A quantum dot of eleven unit cubes in three layers

Layer 1:
· · · ·
· A B ·
· C · ·

Layer 2:
· · D ·
· E F ·
G H I J

Layer 3:
· · · ·
· · K ·
· · · ·

Layers are stacked along z, with x to the right and y up the page. Bound the lowest eigenvalue λ of the continuum −∇² in the union of A to K, with ψ = 0 on its surface. Which shared faces matter most to the lower bound?

Bounds are rounded outwards (lower ones down, upper ones up). Gaps and losses come from the printed bounds.

Enlarging the dot lowers λ, so the enclosing 4×3×3 box gives λ ≥ π²(1/16 + 1/9 + 1/9) ≥ 2.810. The ball of the same volume 11, with a radius just under 1.3797, lies lower too (Faber–Krahn), so λ ≥ π²/1.3797² ≥ 5.184. Along a wall-to-wall chord of length ℓ, the kinetic energy is at least π²/ℓ² per unit probability. Summed over the axis-parallel chords through a point, 1/ℓ² is 1/9 + 1/9 + 1/4 = 17/36 in F; 1/16 + 1/4 + 1/4 = 9/16 in H; 1/4 + 1/4 + 1/4 = 3/4 in A and E; 1/16 + 1/9 + 1 = 169/144 in I; 1/9 + 1/4 + 1 = 49/36 in B; 1/4 + 1/4 + 1 = 3/2 in C; and no less in D, G, J and K. So λ ≥ 17π²/36 ≥ 4.660.

A plane section, which costs at least its own lowest level (certified separately), can replace two of the chords. Each cube then pays for its section and for the chord normal to it.

normal | sections and their lower bounds | a cheapest cube | λ ≥
x | ACEH 4.93; BDFIK 6.55; G, J 19.73 | H: 4.93 + π²/16 | 5.54
y | ABEFK 4.69; CGHIJ 8.03; D 19.73 | F: 4.69 + π²/9 | 5.78
z | DEFGHIJ 4.30; ABC 9.58; K 19.73 | F: 4.30 + π²/9 | 5.39

The inscribed 2×1×2 box ABEF gives λ ≤ 3π²/2 ≤ 14.81. A better trial state mixes the normalized ground states of four boxes, each extended by zero: u₁ on ABEF (2×1×2, level 14.81), u₂ on ACEH (1×2×2, level 14.81), u₃ on EFHI (2×2×1, level 14.81) and u₄ on GHIJ (4×1×1, level 20.36). Where they overlap, (∫uᵢuⱼ, ∫∇uᵢ·∇uⱼ) is (0.360, 2.67) for u₁u₂, u₁u₃ and u₂u₃; (0.208, 1.16) for u₂u₄; (0.509, 6.60) for u₃u₄. These are rounded to the safe side, and ψ = 10u₁ + 10u₂ + 10u₃ + u₄ has ∫ψ² ≥ 531.34 and ∫|∇ψ|² ≤ 6220.56, so λ ≤ 11.71.

Hersch's method gives each shared face its own number p, and adds p∫ψ² over that face to the energy on one side and −p∫ψ² on the other, which changes nothing in total. Each cube then separates into intervals with these Robin coefficients at their ends (∞ at walls), and λ is at least the lowest cube's level. The table gives each interval's two coefficients and its ground state, with rounded constants and coordinates measured within the cube, and adds up the exact levels, each rounded down.

cube | x ends: ground state | y | z | level ≥
A | (∞, 1): sin(2.03x) | (1, ∞): sin(2.03(1−y)) | (∞, −0.8): sin(0.759z) | 4.11 + 4.11 + 0.57 = 8.79
B | (−1, ∞): (1−x) | (∞, ∞): sin(πy) | (∞, −1.3): sinh(0.978z) | 9.86 − 0.96 = 8.90
C | (∞, ∞): sin(πx) | (∞, −1): y | (∞, −1.3): sinh(0.978z) | 9.86 − 0.96 = 8.90
D | (∞, ∞): sin(πx) | (−3.3, ∞): sinh(3.29(1−y)) | (∞, ∞): sin(πz) | 9.86 − 10.83 + 9.86 = 8.89
E | (∞, −0.2): sin(1.43x) | (0.3, ∞): sin(1.74(1−y)) | (0.8, ∞): sin(1.96(1−z)) | 2.05 + 3.03 + 3.83 = 8.91
F | (0.2, ∞): sin(1.69(1−x)) | (1.3, 3.3): sin(1.73(1−y) + 0.48) | (1.3, 3.3): sin(1.73(1−z) + 0.48) | 2.85 + 2.99 + 2.99 = 8.83
G | (∞, −3.3): sinh(3.29x) | (∞, ∞): sin(πy) | (∞, ∞): sin(πz) | −10.83 + 9.86 + 9.86 = 8.89
H | (3.3, 0.8): sin(1.59x + 0.45) | (∞, −0.3): sin(1.35y) | (1.3, ∞): sin(2.12(1−z)) | 2.52 + 1.82 + 4.49 = 8.83
I | (−0.8, 3.3): sinh(0.277(1−x) + 0.084) | (∞, −1.3): sinh(0.978y) | (∞, ∞): sin(πz) | −0.08 − 0.96 + 9.86 = 8.82
J | (−3.3, ∞): sinh(3.29(1−x)) | (∞, ∞): sin(πy) | (∞, ∞): sin(πz) | −10.83 + 9.86 + 9.86 = 8.89
K | (∞, ∞): sin(πx) | (∞, ∞): sin(πy) | (−3.3, ∞): sinh(3.29(1−z)) | 9.86 + 9.86 − 10.83 = 8.89

Hence λ ≥ 8.79, set by A, which beats the planes' 5.78. Subdividing tightens this. Each row below uses the optimal p on its grid for the lower bound, and Rayleigh–Ritz with piecewise triquadratic functions for the upper one. Graded parts grow as 1:3:5 from both ends.

parts per side | numbers p | functions | lower | upper | gap/upper | time
1 | 13 | 27 | 8.87 | 10.35 | 14% | 10 ms
2 equal | 184 | 423 | 9.14 | 10.09 | 9.4% | 50 ms
4 equal | 1792 | 4431 | 9.51 | 9.98 | 4.7% | 0.5 s
4 graded | 1792 | 4431 | 9.64 | 9.95 | 3.1% | 0.5 s
6 graded | 6408 | 16247 | 9.76 | 9.93 | 1.7% | 4.3 s

The undivided cubes give 8.872 with optimal p. Here one face at a time is held at p = 0, a plain Neumann cut, and the others are re-optimized.

face | size of its best p | λ ≥ | loss
F–K | 3.31 | 8.159 | 0.713
D–F | 3.31 | 8.181 | 0.691
G–H | 3.31 | 8.462 | 0.410
B–F | 1.39 | 8.470 | 0.402
F–I | 1.23 | 8.511 | 0.361
C–H | 1.34 | 8.526 | 0.346
A–E | 0.71 | 8.693 | 0.179
A–C | 0.97 | 8.724 | 0.148
A–B | 0.91 | 8.736 | 0.136
H–I | 0.88 | 8.739 | 0.133
I–J | 3.31 | 8.797 | 0.075
E–H | 0.35 | 8.810 | 0.062
E–F | 0.20 | 8.836 | 0.036